How a Zeeman field on O4 polarizes the rest of 1,4-dioxin

1,4-Dioxin, C₄H₄O₂, is the planar ring O–CH–CH–O–CH–CH, numbered 1 to 6 in that order. The ring atoms lie on a circle in the yz plane, with z pointing from its centre to O1 and numbers increasing from +z towards +y, and outside bonds are radial. Its bonds, and their symmetric copies, are O1–C2 = 1.37, C2–C3 = 1.34 and C–H = 1.09 Å. Ĥ is the Coulomb Hamiltonian of 8 π electrons (36 more are frozen) in 6 orbitals: π₁² π₂² π₃² π₄² of Hartree–Fock (RHF) in cc-pVDZ, and the 2 virtual π combinations closest to the STO-3G space. Its rounded integrals define a finite-basis problem, not the continuum one. Energies are in Eh, with totals counted from E(RHF) = −303.454 Eh. The Fock levels are π₁ −0.643 (30% each on O1 and O4), π₂ −0.576 (43% each on O1 and O4), π₃ −0.397, π₄ −0.287 (20% each on O1 and O4), π₅ 0.248 and π₆ 0.340. Percentages are uncertified weights of orbitals on atoms and, below, of vectors in excitations i → a of the RHF determinant (only the largest are listed).

ψ is the lowest of 33 ¹Ag states (in D₂h), with energy E₀. Let O_b be the π spin S_z on atom b, in Löwdin-orthogonalized projections of the valence STO-3G functions. Adding −εO_a to Ĥ, where a is O4, changes ⟨O_b⟩ by εR_b to first order. Bound R_b, first when b is C2. Bounds are rounded outwards. Widths are taken from the printed bounds; other table entries, intermediate steps and diagnostics use unrounded values.

As an exception, the self-response's ratio to the uncoupled one comes from the printed numbers. Its range is rounded outwards.

R_b = 2⟨f|K⁻¹|g⟩, where K = Ĥ − E₀, and f and g are O_aψ and O_bψ, both triplets. An untimed diagonalization, then verified, supplies ψ and the gap in K ⪰ Δ for each symmetry in which f has a part:
symmetry | states | lowest state | Δ | f consists of | ‖f‖ | ‖g‖ | ⟨f, g⟩
³Ag | 23 | 80% π₂ → π₆ | 0.597 | 94% π₂ → π₆ | 0.1211 | 0.0605 | −0.0073
³B₁u | 26 | 49% π₃ → π₅ | 0.211 | 54% π₁ → π₆ and 40% π₄ → π₆ | 0.1317 | 0.2806 | −0.0022

For any x and y, with residuals r = f − Kx and s = g − Ky, J = ⟨f, y⟩ + ⟨x, s⟩ is off by ⟨r|K⁻¹|s⟩. As ‖2K⁻¹ − 1/Δ‖ ≤ 1/Δ, R_b lies in 2J + (⟨r, s⟩ ± ‖r‖‖s‖)/Δ, summed over symmetries (Barnsley–Robinson). With x = y = 0 this is (−0.007328 ± 0.1211×0.06053)/0.597 + (−0.002173 ± 0.1317×0.2806)/0.211 ≈ [−0.22, 0.17]. Taking x = f/ω, with f's mean excitation energy ω = 0.607 and 0.529, and y likewise, gives −0.1029 + (−3.339×10⁻⁵ ± 0.008172×0.004086)/0.597 + (0.001935 ± 0.04385×0.1372)/0.211 ≈ [−0.123, −0.065]. Later rows make J stationary in larger spaces: the span of O_cψ over all atoms c, or excitations of the determinant. Widths are relative to the uncertified R_b = −0.106.
x and y | dimension | ms | 2J | centre shift | ± | R_b | relative width | R_a
x = y = 0 | 0 | 2 | 0 | −0.023 | 0.187 | [−0.22, 0.17] | 368% | [0.00, 0.22]
x ∝ f, y ∝ g | 2 | 2 | −0.1029 | 0.0091 | 0.0286 | [−0.123, −0.065] | 55% | [0.113, 0.133]
span of all O_cψ | 3 | 3 | −0.1088 | 0.0034 | 0.0052 | [−0.111, −0.100] | 10% | [0.1223, 0.1297]
singles | 4 | 2 | −0.089 | −0.029 | 0.08 | [−0.20, −0.03] | 160% | [0.108, 0.176]
up to doubles | 19 | 3 | −0.09 | −0.029 | 0.064 | [−0.19, −0.05] | 132% | [0.114, 0.159]
up to triples | 43 | 2 | −0.105987 | 0.000285 | 0.000489 | [−0.10620, −0.10521] | 0.93% | [0.1249, 0.1262]

2J is no bound off the diagonal: it is too high in the row 'x ∝ f, y ∝ g' and too low in 'span of all O_cψ'. Pooling the symmetries, with one gap and total norms, would make the doubles' interval 1.2 times as wide. The 3 vectors made from the correlated ψ give an interval 13 times narrower than the 19 excitations of the determinant.

For all atoms, beside the uncertified sum over uncoupled RHF orbitals:
b | bonds from O4 | ⟨f, g⟩ | uncoupled | x ∝ f, y ∝ g | span of all O_cψ | up to triples | first of all the trial spaces to fix the sign
O4 | 0 | 0.0320 | 0.071 | [0.113, 0.133] | [0.1223, 0.1297] | [0.1249, 0.1262] | x ∝ f, y ∝ g
C3, C5 | 1 | −0.0052 | −0.004 | [0.016, 0.074] | [0.051, 0.063] | [0.05669, 0.05768] | x ∝ f, y ∝ g
C2, C6 | 2 | −0.0095 | −0.027 | [−0.123, −0.065] | [−0.111, −0.100] | [−0.10620, −0.10521] | x ∝ f, y ∝ g
O1 | 3 | −0.0027 | −0.010 | [−0.036, −0.017] | [−0.0328, −0.0254] | [−0.0292, −0.0279] | x ∝ f, y ∝ g

Alternation of the sign with the number of bonds provably fails at C3 and C2. The uncoupled estimate has the wrong sign at C3. By the best bounds on R_a, the self-response is 1.75 to 1.78 times the uncoupled one.